Four bosons on a ring with a barrier

Four bosons (ħ = m = 1) move in the continuum on a ring of circumference 10, with −5 ≤ x ≤ 5, in the potential v(x) = 0.5χ[−0.25, 0.25], where χ is 1 on its interval and 0 elsewhere. They have the softened dipolar repulsion w(r) = 0.5/(r² + 0.5625)^(3/2) along the chord r = (10/π)|sin(πΔx/10)|. E is the lowest level without flux. What does a flux Φ of half a quantum do?

Bounds, including those on w and one-particle levels, are rounded outwards (lower ones down, upper ones up). Gaps come from the printed numbers.

The lowest one-particle levels are:
Φ | orbital | free wavenumber | energy to first order in v | certified at least
0 | 1 | 0 | 0 + 0.025 | 0.017
0 | 2, 3 | ±(1/5)π | 0.197 + 0.025 ± 0.025 | 0.197, 0.244
0 | 4, 5 | ±(2/5)π | 0.790 + 0.025 ± 0.023 | 0.791, 0.838
½ | 1, 2 | ±(1/10)π | 0.049 + 0.025 ± 0.025 | 0.049, 0.089
Dropping w gives E ≥ 4 × 0.017 = 0.068, and w ≥ w(10/π) ≥ 0.014 for each of six pairs raises that to 0.152.

A preliminary trial state gives E ≤ 0.89. Bazley's inequality w ≥ P[P(w + c)⁻¹P]⁻¹P − c holds for any projection P and shift c > 0. If P keeps the orbital products with energy under the cutoff 0.89 + 6c, all others stay at or above 0.89, and a finite matrix gives the bound. Projected singly, the pairs in the orbitals (1,1,1,1), even or odd under exchange, would trade means for harmonic means:
pair | number | ⟨w⟩ | 1/⟨1/(w + 0.05)⟩ − 0.05
(1,1) even | 6 | 0.195 | 0.056
First order is about 0.068 + 6 × 0.195 ≈ 1.238. The cutoff 1.19 keeps 21 states and gives 0.593. The best trial state's main configurations in the first eight orbitals have these uncertified weights.
orbitals | energy | in that matrix's lowest state | in the best trial state
(1,1,1,1) | 4 × 0.017 = 0.068 | 0.8090 | 0.7115
(1,1,2,2) | 2 × 0.017 + 2 × 0.197 = 0.428 | 0.0855 | 0.0948
(1,1,1,3) | 3 × 0.017 + 0.244 = 0.295 | 0.0541 | 0.0672
(1,1,3,3) | 2 × 0.017 + 2 × 0.244 = 0.522 | 0.0405 | 0.0552
(1,2,3,4) | 0.017 + 0.197 + 0.244 + 0.791 = 1.249 | left out | 0.0145
(1,1,4,4) | 2 × 0.017 + 2 × 0.791 = 1.616 | left out | 0.0097
(1,1,5,5) | 2 × 0.017 + 2 × 0.838 = 1.710 | left out | 0.0082
all others | – | 0.0109 | 0.0389

Rayleigh–Ritz gives upper bounds, and gaps are relative to w's effect, 0.799.
c | cutoff | states | lower | upper | gap | time
0.05 | 1.19 | 21 | 0.59 | 0.97 | 48% | 90 ms
0.2 | 2.09 | 55 | 0.77 | 0.90 | 16% | 70 ms
0.5 | 3.89 | 157 | 0.842 | 0.872 | 3.8% | 0.11 s
1 | 6.89 | 423 | 0.8608 | 0.8683 | 0.94% | 0.22 s
2 | 12.89 | 1281 | 0.8659 | 0.8674 | 0.19% | 1.6 s
So 0.8659 ≤ E ≤ 0.8674. The trial state has ⟨Σw⟩ ≈ 0.623 and largest natural occupations 3.468, 0.251, 0.204, 0.038.

The same method encloses the other state.
state | bound without w | main orbitals and weight | lower | upper | minus E
lowest level at Φ = ½ | 0.196 | (1,1,2,2), 48% | 1.0502 | 1.0516 | [0.1828, 0.1857]
The flux raises the ground state by between 0.1828 and 0.1857.

Other repulsions give:
w | ground state at Φ = 0 | at Φ = ½ | shift
0.05/(r² + 0.5625)^(3/2) | [0.17940, 0.17993] | [0.33669, 0.33726] | [0.15676, 0.15786]
0.125/(r² + 0.5625)^(3/2) | [0.3193, 0.3218] | [0.4963, 0.4988] | [0.1745, 0.1795]
0.25/(r² + 0.5625)^(3/2) | [0.5222, 0.5257] | [0.7062, 0.7098] | [0.1805, 0.1876]
0.75/(r² + 0.5625)^(3/2) | [1.1480, 1.1578] | [1.3298, 1.3394] | [0.1720, 0.1914]